Cutting an open chain of 7 sites into fragments: lower bounds in the Hubbard model

The seven sites have one orbital each, and the six bonds are 1–2–…–7. The Hamiltonian is H = −t Σ hᵢⱼ + U Σ nᵢ↑nᵢ↓, where hᵢⱼ = Σσ (c†ᵢσ cⱼσ + h.c.) hops along a bond. Here t = 1 and U = 2, so energies are in units of t.

We bound E₀, the lowest energy of this finite lattice model with four electrons, using interacting pieces of at most four sites.

Bounds are rounded outwards (lower ones down, upper ones up), unless marked “about”. Gaps and percentages come from the printed numbers.

From above, the best determinant found, which breaks spin symmetry with |n↑ − n↓| up to 0.18, gives −5.310 and a Lanczos vector of spin 0 over 441 determinants gives E₀ ≤ −5.606, with a hopping energy of −6.26. For a lower bound, put xᵢ = nᵢ − 1 and qᵢ = xᵢ²/2. Since Σxᵢ = −3, the on-site terms equal 2Σqᵢ − 3, and any multiple μ(Σxᵢ + 3) can be subtracted. If H is cut into pieces, E₀ is at least the sum of their lowest eigenvalues, each taken over all electron numbers N and spins S (Anderson's bound).

Start with the stars (a site and its neighbours). A piece that lies inside a larger one is dropped. Each term is shared equally among those of the five pieces that contain it. Here μ = −2.4, which leaves a constant of 4.2. Like pieces share a row.

piece | how many | N, S | energy ≥
−h₁₂ − 0.5h₂₃ + 2q₁ + q₂ + (2/3)q₃ + 2.4x₁ + 1.2x₂ + 0.8x₃ | 2 | 1, 1/2 | −2.820
−0.5(h₂₃ + h₃₄) + q₂ + (2/3)(q₃ + q₄) + 1.2x₂ + 0.8(x₃ + x₄) | 2 | 1, 1/2 | −1.826
−0.5(h₃₄ + h₄₅) + (2/3)(q₃ + q₄ + q₅) + 0.8(x₃ + x₄ + x₅) | 1 | 2, 0 | −1.679

So E₀ ≥ 4.2 − 2×2.820 − 2×1.826 − 1.679 = −6.771. The pieces' ground states disagree: ⟨h₃₄⟩ is 0.80 in {2, 3, 4} but 1.37 in {3, 4, 5} (the symmetry-averaged trial state has 0.91), and ⟨q₂⟩ is 0.230 in {1, 2, 3} but 0.417 in {2, 3, 4} (the trial state has 0.230). Moving a little of a term to the piece where it contributes the higher energy raises the sum.

The next table tunes the shares, then adds a free-electron piece that spans the whole graph (its minimum is −Σ|one-electron levels|), and then lets overlapping pieces trade terms Sᵢ·Sⱼ, xᵢxⱼ and longer hops that cancel in the sum. Each entry has its own tuned μ.

pieces | how many | sites in each | equal | tuned | free piece | trades | gap/hopping energy | seconds
bonds | 6 | 2 | −6.640 | −6.553 | −6.241 | −6.241 | 10% | 0.3
stars | 5 | 3 | −6.614 | −6.280 | −6.033 | −5.778 | 2.7% | 0.5
connected sets of four | 4 | 4 | −6.128 | −5.788 | −5.785 | −5.689 | 1.3% | 0.6

For the connected sets of four, the three steps remove 65%, 1% and 18% of the equal shares' gap. Without the free piece, the tuned bonds do worse than simply dropping U, which gives about −6.52.

Here is a whole certificate on the connected sets of four, with the shares from the column “trades” rounded. Here μ = −1.81, which leaves a constant of 2.43. Copies are images under the symmetry (1↔7, 2↔6, 3↔5). A piece's slack is its mean in the symmetry-averaged trial state less its bound.

piece | copies | N, S | energy ≥ | slack
−0.95h₁₂ + 0.02(h₁₃ + h₂₄) + 0.11h₁₄ − 0.57h₂₃ − 0.27h₃₄ + 2q₁ + 1.85q₂ + 1.06q₃ + 0.32q₄ + 1.74x₁ + 1.44x₂ + 0.8x₃ + 0.22x₄ + 0.02x₂x₃ + 0.09x₂x₄ − 0.26S₂·S₃ − 0.07S₂·S₄ − 0.02S₃·S₄ | 2 | 3, 1/2 | −2.265 | 0.016
−0.35(h₂₃ + h₃₄) + 0.04h₂₄ + 0.1h₂₅ + 0.02h₃₅ − 0.26h₄₅ + 0.15q₂ + 0.9q₃ + 0.68q₄ + 0.04q₅ + 0.34x₂ + 0.86x₃ + 0.67x₄ + 0.19x₅ − 0.02x₂x₃ − 0.09x₂x₄ + 0.26S₂·S₃ + 0.07S₂·S₄ − 0.07S₃·S₄ + 0.09S₄·S₅ | 2 | 2, 0 | −1.382 | 0.018
−0.05(h₁₂ + h₆₇) − 0.02(h₁₃ + h₅₇) − 0.11(h₁₄ + h₄₇) − 0.08(h₂₃ + h₅₆) − 0.06(h₂₄ + h₄₆) − 0.1(h₂₅ + h₃₆) − 0.12(h₃₄ + h₄₅) − 0.04h₃₅ + 0.07(x₁ + x₇) + 0.03(x₂ + x₄ + x₆) − 0.04(x₃ + x₅) | 1 | free | −0.869 | 0.059

So E₀ ≥ 2.43 − 2×2.265 − 2×1.382 − 0.869 = −5.733. The slacks of all copies add up to 0.127, which is this certificate's gap, and 46% of that lies in the free piece. The best entry in the table of all the cuts gives −5.689 ≤ E₀ ≤ −5.606.